Casimir bounds for Cr₁₅ as a ring of 15 with second-neighbour bonds

All 15 sites are Cr³⁺ (s = 3/2). H = Σ J Sᵢ·Sⱼ over 30 bonds (model values, cm⁻¹):
J = 6 on 1–15, 2–3, 3–4, 5–6, 6–7, 8–9, 9–10, 11–12, 12–13, 14–15
J = 4 on 1–2, 1–3, 1–14, 2–4, 2–15, 3–5, 4–5, 4–6, 5–7, 6–8, 7–8, 7–9, 8–10, 9–11, 10–11, 10–12, 11–13, 12–14, 13–14, 13–15
Bound E₀, the lowest of its 1.1×10⁹ energies, by splitting H into solvable pieces.

Bounds are rounded outwards (lower ones down, upper ones up). Gaps, the slack and its shares come from the printed numbers.

If H is a sum of pieces, E₀ is at least the sum of their lowest eigenvalues. S(A) sums the spins on the sites A, so S(A)² = Σ s(s+1) + 2Σ Sᵢ·Sⱼ. Two such spins of sizes a and b, coupled to c (written a ⊗ b → c), have S(A)·S(B) = [c(c+1) − a(a+1) − b(b+1)]/2. Images are under the 10 symmetries generated by (1 2)(3 15)(4 14)(5 13)(6 12)(7 11)(8 10) and (1 4 7 10 13)(2 5 8 11 14)(3 6 9 12 15).

Minimizing each bond, E₀ ≥ −20×4×(3/2)×(3/2 + 1) − 10×6×(3/2)×(3/2 + 1) = −525. That would need S₁·S(2,3,14,15) = −4×3.75 = −15, below its minimum −10.5.

A star is a site with some of its neighbours. A linear program shares the couplings among stars:
  4 S₃·S(1,2,4,5) ≥ −4×(3/2)×(6 + 1) = −42 [5 images]
  2 S₁·S(2,14,15) ≥ −2×(3/2)×(9/2 + 1) = −16.5 [10 images]
Pairs in several pieces get their full J: 2×2 = 4 on 1–2, 1–14; 4 + 2 = 6 on 1–15 (and pairs equivalent by symmetry). So E₀ ≥ −5×42 − 10×16.5 = −375. No weights do better: ⟨Sᵢ·Sⱼ⟩ = −3 on 1–2, 1–15; −2.25 on 1–3, 1–14 (and images) obeys all such inequalities at this energy. But it makes S(1,2,3)² = 11.25 + 2×(−2×3 − 2.25) = −5.25, below its minimum 0.75.

Adding triangles:
  S(1,2,3)² ≥ (1/2)×(3/2) = 0.75 [10 images]
  2 S(1,14,15)² ≥ 2×(1/2)×(3/2) = 1.5; likewise S(2,3,4)², S(5,6,7)², S(8,9,10)² and S(11,12,13)²
  2 S₃·S(1,5) ≥ −2×(3/2)×(3 + 1) = −12; likewise S₆·S(4,8), S₉·S(7,11), S₁₂·S(10,14) and S₁₅·S(2,13)
Pairs in several pieces get their full J: 2×2 = 4 on 1–2, 1–3; 4 + 2 = 6 on 1–15 (and pairs equivalent by symmetry). Subtract the squares' s(s+1) terms, 60×3.75 = 225. So E₀ ≥ 10×0.75 + 5×1.5 − 5×12 − 225 = −270. Bicliques such as S(1,2)·S(3,15) gain nothing.

S(A)², S(B)² and S(A)·S(B) commute, so mixed pieces are solvable too, bonded or not:
  −(1/2) S(1,2)·S(4,5,13,14) + (1/4) S(1,2)² + (3/20) S(4,5,13,14)² is least at 3 ⊗ 5 → 8: −(1/2)×15 + (1/4)×12 + (3/20)×30 = 0 [5 images]
  −(3/20) S(1,14)·S(2,4,5,7) + (3/40) S(1,14)² + (1/20) S(2,4,5,7)² is least at 0 ⊗ 0 → 0: −(3/20)×0 + (3/40)×0 + (1/20)×0 = 0 [10 images]
  (1/2) S₁·S(2,3,14,15) + (1/10) S(2,3,14,15)² is least at 3/2 ⊗ 3 → 3/2: (1/2)×(−6) + (1/10)×12 = −9/5 [10 images]
  −(1/10) S(1,15)·S(11,12,13) + (17/40) S(11,12,13)² is least at 3 ⊗ 1/2 → 7/2: −(1/10)×(3/2) + (17/40)×(3/4) = 27/160 [10 images]
  (17/5) S₃·S(1,2,4,5) + (5/8) S(1,2,4,5)² is least at 3/2 ⊗ 4 → 5/2: (17/5)×(−15/2) + (5/8)×20 = −13 [5 images]
  −(1/4) S(1,5)·S(2,4) + (1/40) S(1,5)² + (7/40) S(2,4)² is least at 3 ⊗ 2 → 5: −(1/4)×6 + (1/40)×12 + (7/40)×6 = −3/20 [5 images]
  −(1/5) S₃·S₆ ≥ −(1/5)×(3/2)×(3/2) = −9/20; likewise S₃·S₁₅, S₆·S₉, S₉·S₁₂ and S₁₂·S₁₅
Pairs in several pieces get their full J: 2×5/4 + 3×1/2 + 2×3/10 + 2×1/10 − 2×3/20 − 2×1/4 = 4 on 1–2; 17/5 + 1/2 + 1/5 − 1/10 = 4 on 1–3; 5/4 + 1/5 + 2×1/10 − 1/10 − 2×3/20 − 1/4 − 2×1/2 = 0 on 1–4; 5/4 + 1/20 − 2×3/20 − 2×1/2 = 0 on 1–5; 3/10 − 2×3/20 = 0 on 1–7, 1–8; 3/10 + 2×1/10 − 2×1/10 − 2×3/20 = 0 on 1–11; 1/5 − 2×1/10 = 0 on 1–12; 5/4 + 2×17/20 + 2×1/2 + 7/20 + 2×3/20 + 4×1/10 − 2×1/2 = 4 on 1–14; 17/5 + 2×17/20 + 1/2 + 2×1/5 = 6 on 1–15; 2×1/5 − 2×1/10 − 1/5 = 0 on 3–6 (and pairs equivalent by symmetry). Subtract the squares' s(s+1) terms, (161/4)×(15/4) = 2415/16. So E₀ ≥ −10×9/5 + 10×27/160 − 5×13 − 5×3/20 − 5×9/20 − 2415/16 = −941/4.

Any state's mean energy bounds E₀ from above. A collinear state with 2, 3, 6, 9, 10, 13, 14 down frustrates 1–15, 2–3, 4–5, 5–7, 7–8, 9–10, 11–12, 13–14 and gives −6×13.5 − 16×9 + 4×9 + 4×13.5 = −135. In a coupled state Sᵢ acts as gᵢS(A) (projection theorem), with g = 1 at first. Joining A to B adds the energy K times the product S(A)·S(B), where K = Σ J gᵢgⱼ over the bonds between them:
  Align S(1,4,7,10,13) to 15/2: g = 1/5.
  Align S(2,5,8,11,14) to 15/2: g = 1/5.
  Align S(3,6,9,12,15) to 15/2: g = 1/5.
  S(1,4,7,10,13) with S(2,5,8,11,14), 15/2 ⊗ 15/2 → 9: product (90 − 63.75 − 63.75)/2 = −18.75, K = 10×4×(1/5)×(1/5) = 1.6, energy −30; g scales by 1/2 and 1/2.
  S(1,2,4,5,7,8,10,11,13,14) with S(3,6,9,12,15), 9 ⊗ 15/2 → 3/2: product (3.75 − 90 − 63.75)/2 = −75, K = 10×4×(1/10)×(1/5) + 10×6×(1/10)×(1/5) = 2, energy −150.
So E₀ ≤ −30 − 150 = −180, with S = 3/2.

method | certified E₀ | relative gap to −202.62
30 bonds | ≥ −525.00 | 159%
+ 165 stars | ≥ −375.00 | 85%
+ 15 triangles | ≥ −270.00 | 33%
+ 15 bicliques | ≥ −270.00 | 33%
50 pieces as above | ≥ −235.25 | 16%
best mixed pieces found on pairs, ≤ 6 connected sites, stars or bicliques (0.1 s) | ≥ −232.76 | 15%
SDP, ⟨O†O⟩ ≥ 0 for O linear in the spins (14 moments, <0.1 s) | ≥ −267.19 | 32%
SDP, O quadratic (609 moments, 1 s) | ≥ −209.97 | 3.6%
collinear | ≤ −135.00 | 33%
coupled | ≤ −180.00 | 11%
matrix-product state (80 multiplets kept, S = 3/2, 6 s) | ≤ −202.62 | 0

Uncertified ⟨Sᵢ·Sⱼ⟩, averaged over images, in the matrix-product state (coupled state in brackets): −0.75 (−0.75) on 1–2, −1.62 (−1.50) on 1–3, −0.99 (−0.75) on 1–14, −1.72 (−1.50) on 1–15. The last split's slack, −202.62 + 235.25 = 32.63, divides among its pieces by how far their means in that state (from unrounded correlations) exceed their minima:
piece | mean | minimum | share with images
−0.1 S(1,15)·S(11,12,13) + 0.425 S(11,12,13)² | 1.04 | 27/160 | 27%
−0.5 S(1,2)·S(4,5,13,14) + 0.25 S(1,2)² + 0.15 S(4,5,13,14)² | 1.45 | 0 | 22%
−0.15 S(1,14)·S(2,4,5,7) + 0.075 S(1,14)² + 0.05 S(2,4,5,7)² | 0.51 | 0 | 16%
3.4 S₃·S(1,2,4,5) + 0.625 S(1,2,4,5)² | −12.13 | −13 | 13%
−0.25 S(1,5)·S(2,4) + 0.025 S(1,5)² + 0.175 S(2,4)² | 0.59 | −0.15 | 11%
0.5 S₁·S(2,3,14,15) + 0.1 S(2,3,14,15)² | −1.49 | −1.8 | 10%
−0.2 S₃·S₆ | −0.36 | −0.45 | 1%